Free energy of the Ising antiferromagnet on the triangular lattice with two types of bond

The infinite triangular lattice has sites A and B in each cell (x,y). With a bare letter meaning cell 0, the bonds of type 1 are the translates of A–A(0,1), A–B, A–B(−1,0), A–B(0,−1) and A–B(−1,−1); those of type 2 are the translates of B–B(0,1). Each site has a spin + or −, and δᵢⱼ is 1 for equal spins and 0 otherwise. The Boltzmann weight has a factor (2/3)^δᵢⱼ for each bond of type 1 and (1/5)^δᵢⱼ for each bond of type 2. Up to a shift of the energy's zero, that is H = −ΣJσᵢσⱼ with βJ₁ = −0.203 and βJ₂ = −0.805. Z sums these weights on a box of N sites with free boundaries. Bound p = lim (ln Z)/N, which is −βf per site.

Bounds are rounded outwards (lower ones down, upper ones up). Gaps and percentages come from the printed numbers.

Label sublattices by y mod 2, and give the states +, − independent probabilities (1/2, 1/2) on A; (1/16, 15/16) on B₀; (15/16, 1/16) on B₁. By Gibbs–Bogoliubov, p is at least any state's entropy plus its mean log weight, here 0.4635 + (5/4) ln(2/3) + 0.0586 ln(1/5), so p ≥ −0.1377.

Order the sites by y, then x, then letter, and write the weight as a product of one factor W per site, which depends on that site and on a few earlier ones, its shield. Summing over the last site turns its W into a number R(shield), and so on backwards, so each site multiplies Z by between min R and max R. Moving a positive factor from some sites in one W to their translates in another leaves p unchanged, and can make R more even. Each site is numbered 0, and its shield 1, 2, … is the first k of its list, but always includes those before the semicolon, with which it interacts.
A: B(−1,0), B(0,−1), A(0,−1), B(−1,−1); B(1,−1), A(1,−1), B(−2,0), A(−1,0), B(2,−1), A(2,−1), B(−3,0)
B: A, B(0,−1); B(1,−1), B(−1,0), A(1,−1), B(2,−1), A(2,−1), B(−2,0), A(−1,0), B(3,−1), A(3,−1)
Shield states are listed up to reversing all spins.

With nothing moved, only the sites that interact with site 0 matter.
A: W = (2/3)^(δ₀₁ + δ₀₂ + δ₀₃ + δ₀₄), so R(++++) = 16/81 + 1 = 97/81, R(++−−) = R(+−+−) = R(+−−+) = 2×4/9 = 8/9, and otherwise R = 26/27.
B: W = (2/3)^δ₀₁ · (1/5)^δ₀₂, so R(++) = 2/15 + 1 = 17/15, R(+−) = 2/3 + 1/5 = 13/15.
Hence 8/9 × 13/15 ≤ e^(2p) ≤ 97/81 × 17/15, and −0.131 ≤ p ≤ 0.153.

At k = 2, move factors from 3,4 of A to 0,1 of A; 1,4 of A to 0,2 of B; 2,3 of A to 0,1 of B and 1,2 of B to 0,2 of A.
A: W = (2/3)^(δ₀₁ + δ₀₂ + δ₀₃ + δ₀₄) · (21/19)^(δ₀₁ − δ₃₄) · (15/16)^δ₁₄ · (38/39)^δ₂₃ · (14/11)^δ₀₂, so R(++++) = 1.056, R(+++−) = 1.056, R(++−+) = 1.016, R(++−−) = 0.9678, R(+−++) = 0.9975, R(+−+−) = 0.491 + 0.566 = 1.057, R(+−−+) = 0.4487 + 0.5167 = 0.9654, R(+−−−) = 0.9820.
B: W = (2/3)^δ₀₁ · (1/5)^δ₀₂ · (16/15)^δ₀₂ · (39/38)^δ₀₁ · (11/14)^δ₁₂, so R(++) = 0.1147 + 0.7857 = 0.9004, R(+−) = 0.6842 + 0.2133 = 0.8975.
Hence, rounding outwards, 0.9654 × 0.8975 ≤ e^(2p) ≤ 1.057 × 0.9005, and −0.072 ≤ p ≤ −0.024.

Next, arbitrary moved factors are optimized for each side separately, the lower one by a local search. The upper bound is then the Markov entropy decomposition, which replaces the entropy per site by that of a site given its shield. Gaps are relative to Δ = p + 0.2160, the gain over uniformly random states, which is 0.170 at the midpoint of the best bounds.
k | shield states | p ≥ | p ≤ | gap/Δ | time
2 | 10 | −0.056 | −0.035 | 12% | 0.08 s
3 | 12 | −0.055 | −0.035 | 12% | 0.08 s
4 | 16 | −0.053 | −0.037 | 9.4% | 0.08 s
5 | 32 | −0.0477 | −0.0440 | 2.2% | 0.09 s
7 | 128 | −0.04617 | −0.04542 | 0.44% | 0.1 s
9 | 512 | −0.045841 | −0.045752 | 0.052% | 0.2 s
11 | 2,048 | −0.045806 | −0.045787 | 0.011% | 3 s

Adding B(1,−1) for A and A(1,−1) for B at k = 5 divides the gap by 4.3. The Bethe approximation, −0.0181, lies 16% of Δ above the best upper bound. At k = 9, the upper bound is 0.153 with nothing moved, no better with one-site factors, −0.045534 with pairs, no better with triples and −0.045752 with four-site factors, as with all factors.

The local distribution that attains the k = 11 upper bound has, uncertified, ⟨δᵢⱼ⟩ = 0.455 on type 1 and ⟨δᵢⱼ⟩ = 0.187 on type 2, against 0.500 and 0.117 in the product state. With the weight (1/5)^(δᵢⱼ) changed to w^(δᵢⱼ), w = 10/51 gives p ≤ −0.047620 and w = 51/250 gives p ≤ −0.043925. As p is convex in ln w, with slope (1/2)⟨δᵢⱼ⟩ on type 2, chords to p ≥ −0.045806 prove 0.1832 ≤ ⟨δᵢⱼ⟩ ≤ 0.1900, averaged over bonds of type 2.